Delsarte–Yudin bounds for 110 axes on ℝP⁹ with the Riesz repulsion 1/r⁸

N = 110 undirected axes in ℝ¹⁰ act as classical particles. Two at an angle θ have the distance r = sin θ. The energy E sums 1/r⁸ over all 5995 pairs, and E₀ is its minimum.

Bounds are rounded outwards (lower ones down, upper ones up). Gaps come from the printed bounds, and shares of the gap are rounded so that they add up.

With t = cos²θ, a pair has f(t) = 1/(1 − t)⁴. The zonal polynomials of ℝP⁹ are P₁ = (10t − 1)/9, P₂ = (56t² − 24t + 1)/33, P₃ = (1344t³ − 1120t² + 210t − 5)/429, P₄ = (8448t⁴ − 10752t³ + 4032t² − 448t + 7)/1287, … By the addition theorem, each structure factor S_k = 1 + (1/55) Σ_pairs P_k(t) is a sum of squares. For h = Σ c_k P_k,
E = 6050 c₀ − 55 h(1) + Σ_pairs (f − h) + 55 Σ_(k≥1) c_k S_k,
so E₀ ≥ 6050 c₀ − 55 h(1) if h ≤ f and c₁, c₂, … ≥ 0.

Where should h touch f? The uniform moments are ⟨t^j⟩ = 1/10, 1/40, 1/112, … If S₁ to S_m vanished, a particle's 109 partners would have Σ t^j = 110⟨t^j⟩ − 1 = 10, 7/4, −1/56, … up to j = m. Rule m, the Gauss or Radau quadrature for these sums, puts w partners at each root t of a polynomial. As f's derivatives are nonnegative, its Hermite interpolant there is an h ≤ f. Each has c_k ≥ 0, and proves E₀ ≥ 55 Σ w f. The last column is the rule's own 1 + Σ w P_(m+1)(t), which no real configuration can make negative. All entries are calculated from the unrounded t and w.
m | polynomial | t (w) | f(t) | lower bound | S_(m+1)
1 | 109t − 10 | 0.092 (109) | 1.469 | 8809 | −1.4
2 | t(40t − 7) | 0 (51.86), 7/40 (57.14) | 1.000, 2.159 | 9636 | 1.0
At m = 3, 28t² + 6t − 1 has a root outside (0, 1). Rule 2 has S₄ = 1.4, S₅ = 0.63, S₆ = 1.2, S₇ = 0.93, S₈ = 1.0, and nothing negative up to k = 14, so by duality those degrees add nothing.

For an explicit h of degree 2, round the nodes to 0, 0.15, 0.15 (doubled where h is tangent). Calculated unrounded and shown to 5 decimals, f's divided differences are
order 0: 1, 1.91569, 1.91569
order 1: 6.10457, 9.01499
order 2: 19.4028
h = 1 + 6.10457t + 19.4028t(t − 0.15)
= 1 + 3.19415t + 19.4028t²
= 1.80449 + 10.35867 P₁ + 11.43379 P₂.
Here f − h = t(t − 0.15)² f⁽³⁾(ξ)/6 ≥ 0, h(1) = 23.59695 and E₀ ≥ 9619.

The best of 400 numerical descents has, numerically, 110 inequivalent sites, with t from 0 to 0.294. Its verified energy gives 9636 ≤ E₀ ≤ 9755. Relative to the upper bound, the gap is 9.7% at degree 1 and 1.2% at 2.

Of the remaining gap of 119, Σ (f − h) supplies 93.7% (all shares are uncertified, and from unrounded values). Here the trial's pairs are assigned to the relaxed optimum's nearest shell in t:
r | partners, relaxed | partners, trial | share of gap
0.908 | 57.1 | 48.04 | 51.8%
1.000 | 51.9 | 60.96 | 41.9%
The S_k supply 6.3%. Forbidding P_k at degree 2 adds the last column to the relative gap. A 0 means zero within the solvers' tolerance.
k | c_k | relaxed S_k | trial S_k | share of gap | loss
1 | 11.0 | 0 | 0.00042 | 0.2% | 37%
2 | 12.9 | 0 | 0.010 | 6.1% | 8.5%

No slack term can exceed the gap, so a ground state has every r ≥ 0.54 (by interval bounds on the last f − h; the trial's least is 0.840) and S₁ ≤ 119/(55c₁) ≤ 0.20.